The Hartree–Fock weight in triplet NF, from energy moments

NF has a bond of 1.32 Å, with z pointing from N to F. Ĥ is the Coulomb Hamiltonian of 12 electrons (4 more are frozen) in 8 orbitals: 3σ² 4σ² 1π⁴ 5σ² 2π² of Hartree–Fock (ROHF) in cc-pVTZ, and the virtual combination closest to the STO-3G space. Its rounded integrals define a finite-basis problem, not the continuum one. Energies are in mEh, with totals counted from E(ROHF) = −153.827 Eh. The spin-averaged Fock levels are 3σ −1690 (82% on F), 4σ −1030 (60% on N), 1π −732 (94% on F), 5σ −674 (59% on N), 2π −189 (94% on N) and 6σ 459 (64% on N). Percentages are uncertified weights of orbitals on atoms and, below, of vectors in excitations i → a of the ROHF determinant (only the largest are listed).

ψ is the lowest of 96 ³A₂ states (in C₂v), with energy E₀. Bound w = |⟨Φ|ψ⟩|², for the ROHF determinant Φ, from its Lanczos coefficients a_k (diagonal) and b_k, which encode its energy moments, and a sharp floor under the second level. Bounds are rounded outwards. Widths are taken from the printed bounds; other table entries, intermediate steps and diagnostics use unrounded values.

As exceptions, (V/D)², the share of the variance and the share of the slack come from the printed numbers.

The second ³A₂ level (88% 1π → 2π), rounded down, is β = 333. A verified Cholesky factorization of Ĥ − β plus a rank-one term proves that only ψ lies below it (this step needs the whole matrix, and is not timed below). So w is Φ's whole weight below 333. These are the heaviest excitations in ψ, each with the norm V and mean energy D of its part of ĤΦ, and the first-order weight (V/D)² (all uncertified):
excitation | coupling V | energy D | (V/D)² | weight in ψ
1π 5σ → 2π 6σ | 127 | 1387 | 0.0084 | 0.0092
5σ² → 6σ² | 151 | 1452 | 0.011 | 0.0082
1π → 2π | 0 | – | 0 | 0.0045
4σ → 6σ | 63 | 996 | 0.0040 | 0.0041
4σ² → 6σ² | 94 | 2013 | 0.0022 | 0.0017

Their V² make up 60% of the variance, b₁² = 292.73². With a₁ = 0, Cantelli's inequality gives w ≥ 333²/(333² + 292.73²) ≈ 0.564. Next, a₂ = 2077.82, so the Ritz values are 1038.91 ∓ √(1038.91² + 292.73²) = −40.45 and 2118.27. As E₀ is below the first, averaging (Ĥ − 2118.27)² in Φ gives w ≤ (292.73² + 2118.27²)/2158.72² ≈ 0.982 (Gauss). For the other side, the pivots of the Lanczos matrix minus β start from d₁ = −333, with d₂ = 2077.82 − 333 + 292.73²/333 = 2002.1. Closing the chain with a* = β + b₂²/d₂ = 333 + 870.50²/2002.1 = 711.5 makes β an eigenvalue, with the levels −72.4, 333 and 2528.7 (Gauss–Radau) and the lowest eigenvector (1, −0.2473, 0.2747). No spectrum with these moments has less weight below β (Chebyshev–Markov–Stieltjes), so w ≥ 1/(1 + 0.2473² + 0.2747²) ≈ 0.879.

Repeating this for 10 steps (0.6 ms to find a_k and b_k), the lowest levels also enclose E₀ (Lehmann, Ritz). The last column uses the uncertified w = 0.96500:
k | a_k | b_k | d_k | a* | E₀ ≥ | E₀ ≤ | w ≥ | w ≤ | width/(1 − w)
1 | 0 | 293 | −333 | 76 | −257.4 | 0 | 0.564 | 1 | 12
2 | 2078 | 870 | 2002 | 711 | −72.5 | −40.4 | 0.879 | 0.982 | 2.9
3 | 2798 | 1274 | 2087 | 1110 | −53.2 | −46.1 | 0.944 | 0.974 | 0.86
4 | 3335 | 1721 | 2225 | 1664 | −49.8 | −47.4 | 0.959 | 0.971 | 0.34
5 | 3285 | 1774 | 1621 | 2275 | −49.09 | −48.11 | 0.9625 | 0.9684 | 0.17
6 | 4195 | 1786 | 1920 | 1995 | −48.82 | −48.43 | 0.9641 | 0.9670 | 0.083
7 | 3083 | 1344 | 1088 | 1992 | −48.75 | −48.60 | 0.9646 | 0.9659 | 0.037
8 | 3465 | 1820 | 1473 | 2583 | −48.725 | −48.668 | 0.96482 | 0.96537 | 0.016
9 | 4013 | 1371 | 1430 | 1649 | −48.714 | −48.695 | 0.96491 | 0.96512 | 0.0060
10 | 2839 | 1148 | 1190 | 1440 | −48.7095 | −48.7039 | 0.964962 | 0.965031 | 0.0020

At k = 3, 70% of the slack is in the lower bound, whose spectrum puts 0.036 at 333. The true second level has no weight, and the heaviest excited levels have 0.0067 at 353 (80% 1π → 2π), 0.0025 at 1058 (34% 1π 5σ → 2π 6σ) and 0.0023 at 1557 (33% 3σ → 6σ), uncertified. Lowering β to 142 or 28 would leave w ≥ 0.880 or 0.603. Knowing E₀ = −48.71 would give Eckart's w ≥ 333/381.71 ≈ 0.872, and Gordon's w ≤ 1/(1 + (48.71/292.73)²) ≈ 0.974, and then [0.952, 0.969] at k = 2, [0.9625, 0.9667] at k = 3 and [0.9642, 0.9657] at k = 4.

Varying N–F, with new orbitals each time:
N–F | b₁ | a₂ | b₂ | β | w ≥ (Cantelli) | w at k = 2 | w later | heaviest excitation
1.10 Å | 314 | 2889 | 1036 | 471 | 0.692 | [0.936, 0.989] | [0.9794, 0.9817] at k = 5 | 0.46% 1π 5σ → 2π 6σ
1.32 Å | 293 | 2078 | 870 | 333 | 0.564 | [0.879, 0.982] | [0.9641, 0.9670] at k = 6 | 0.92% 1π 5σ → 2π 6σ
1.50 Å | 274 | 1628 | 805 | 247 | 0.447 | [0.800, 0.974] | [0.9451, 0.9480] at k = 7 | 2.2% 5σ² → 6σ²
1.80 Å | 254 | 1184 | 743 | 128 | 0.203 | [0.562, 0.960] | [0.8827, 0.8871] at k = 9 | 6.1% 5σ² → 6σ²
2.10 Å | 243 | 974 | 706 | 44 | 0.031 | [0.250, 0.948] | [0.7546, 0.7582] at k = 11 | 13% 5σ → 6σ

So w falls at each step from 1.10 Å to 2.10 Å.